Two-sided bounds on the ionization energies of AsP

AsP has a bond of 2.00 Å, with z pointing from As to P. Ĥ is the Coulomb Hamiltonian of 10 electrons (38 more are frozen) in 8 orbitals: 10σ² 11σ² 12σ² 5π⁴ of Hartree–Fock (RHF) in cc-pVTZ, and the 3 virtual combinations closest to the STO-3G space. Its rounded integrals define a finite-basis problem, not the continuum one. Energies are in eV, with totals counted from E(RHF) = −2574.988 Eh. The Fock levels are 10σ −23.92 (52% on As), 11σ −16.52 (51% on P), 12σ −10.67 (51% on As), 5π −9.65 (51% on As), 6π 2.57 (51% on P) and 13σ 11.06 (52% on P). Percentages are uncertified weights of orbitals on atoms and, below, of vectors in excitations i → a of the RHF determinant (only the largest are listed).

ψ is the lowest of 328 ¹A₁ states (in C₂v). Bound the vertical ionization energies I₁ ≤ I₂ ≤ …, counted within each symmetry, to ²B₂ and ²A₁ states of AsP⁺ in the same orbitals, with trial spaces of up to n + 1 holes and n particles (1h, 2h1p, …) and sharp floors under higher levels. Bounds are rounded outwards. Widths are taken from the printed bounds; other table entries, intermediate steps and diagnostics use unrounded values.

As exceptions, the intervals for I + ε and comparisons between bounds come from the printed numbers. In the tables, the Ritz value θ₁ is an upper bound, and so is rounded up.

A converged Temple bound fixes ψ's energy at −2.3942. Counted from there, Ritz values θ_j are upper bounds on I_j. Let W be the Gram matrix of their residuals, with W₁₁ = σ₁². Let β_m be level m + 1, rounded down after an untimed diagonalization and proved by a Cholesky factorization, so that I_(m+1) ≥ β_m. If θ_m < β_m, the eigenvalues of the m×m matrix θ_j δ_jk − W_jk/√((β_m − θ_j)(β_m − θ_k)) are lower bounds on I₁ to I_m (Lehmann; Temple for m = 1).

²B₂ has 588 states, beginning with 91% 5π hole, 94% 5π² → 6π, 96% 5π² → 6π and 76% 5π² → 6π, and β₁ = 14.11, β₂ = 14.98 and β₃ = 15.59. The bare 5π hole has θ = 9.647 + 2.394, and 9.2% of its variance is from 2h1p terms; its largest part is 27% 12σ 5π² → 6π 13σ. At 4h3p, θ₁ = 10.077, θ₂ = 14.132, W₁₁ = 3.805, W₂₂ = 0.9498 and |W₁₂| = 0.04643. Temple gives I₁ ≥ 10.077 − 3.805/(14.11 − 10.077) ≈ 9.13. For m = 2 the diagonal is 10.077 − 3.805/4.903 = 9.30 and 14.132 − 0.9498/0.848 = 13.01, and the coupling 0.04643/√(4.903×0.848) = 0.0228, so I₁ ≥ 9.30 and I₂ ≥ 13.01.
space | size | ms | θ₁ | σ₁ | I₁ ≥ (m = 1) | I₁ ≥ (m = 2) | I₁ ≥ (m = 3) | I₂ without β₁
1h | 1 | 1 | 12.05 | 7.35 | −14.07 | – | – | –
2h1p | 20 | 2 | 11.83 | 7.16 | −10.56 | – | – | ≤ 15.19
3h2p | 117 | 3 | 10.13 | 2.37 | 8.71 | −179 | – | [8.96, 14.87]
4h3p | 320 | 11 | 10.08 | 1.95 | 9.13 | 9.30 | 9.38 | [13.48, 14.14]
5h4p | 506 | 29 | 9.993 | 0.338 | 9.964 | 9.969 | 9.971 | [13.92, 14.12]
6h5p | 578 | 41 | 9.9908 | 0.113 | 9.9876 | 9.9882 | 9.9884 | [14.1104, 14.1110]
At 4h3p, m = 3 is 1.4 times as tight as Temple. At 3h2p, m = 2 is 130 times looser than Temple.

²A₁ has 616 states, beginning with 87% 12σ hole, 62% 12σ 5π → 6π, 93% 12σ 5π → 6π and 50% 11σ hole, and β₁ = 13.49, β₂ = 15.18 and β₃ = 15.51. The bare 12σ hole has θ = 10.666 + 2.394, and 29% of its variance is from 2h1p terms; its largest part is 35% 12σ 5π² → 6π². At 3h2p, Temple gives I₁ ≥ 10.477 − 3.611²/(13.49 − 10.477) ≈ 6.14.
space | size | ms | θ₁ | σ₁ | I₁ ≥ (m = 1) | I₁ ≥ (m = 2) | I₁ ≥ (m = 3)
1h | 3 | 2 | 13.07 | 8.76 | −166 | – | –
2h1p | 26 | 3 | 12.09 | 6.88 | −21.66 | – | –
3h2p | 129 | 4 | 10.48 | 3.61 | 6.14 | −12.14 | –
4h3p | 334 | 11 | 10.27 | 2.09 | 8.91 | 9.37 | 2.61
5h4p | 528 | 32 | 10.17 | 0.930 | 9.90 | 9.99 | 10.00
6h5p | 602 | 47 | 10.1528 | 0.199 | 10.1408 | 10.1448 | 10.1453
At 6h5p, m = 3 is 1.6 times as tight as Temple. At 4h3p, m = 3 is 5.6 times looser than Temple.

The best bounds, including those from β, compare with Koopmans' theorem (ε is the Fock level, as rounded) as follows, for the distinct tabulated levels enclosed to within 2 eV:
state | largest part | I | width/I | Koopmans' −ε | I + ε
1 ²B₂ | 91% 5π hole | [9.9884, 9.9908] | 0.024% | 9.65 | [0.3384, 0.3408]
1 ²A₁ | 87% 12σ hole | [10.1453, 10.1528] | 0.074% | 10.67 | [−0.5247, −0.5172]
2 ²B₂ | 94% 5π² → 6π | [14.1104, 14.1110] | 0.0043% | – | –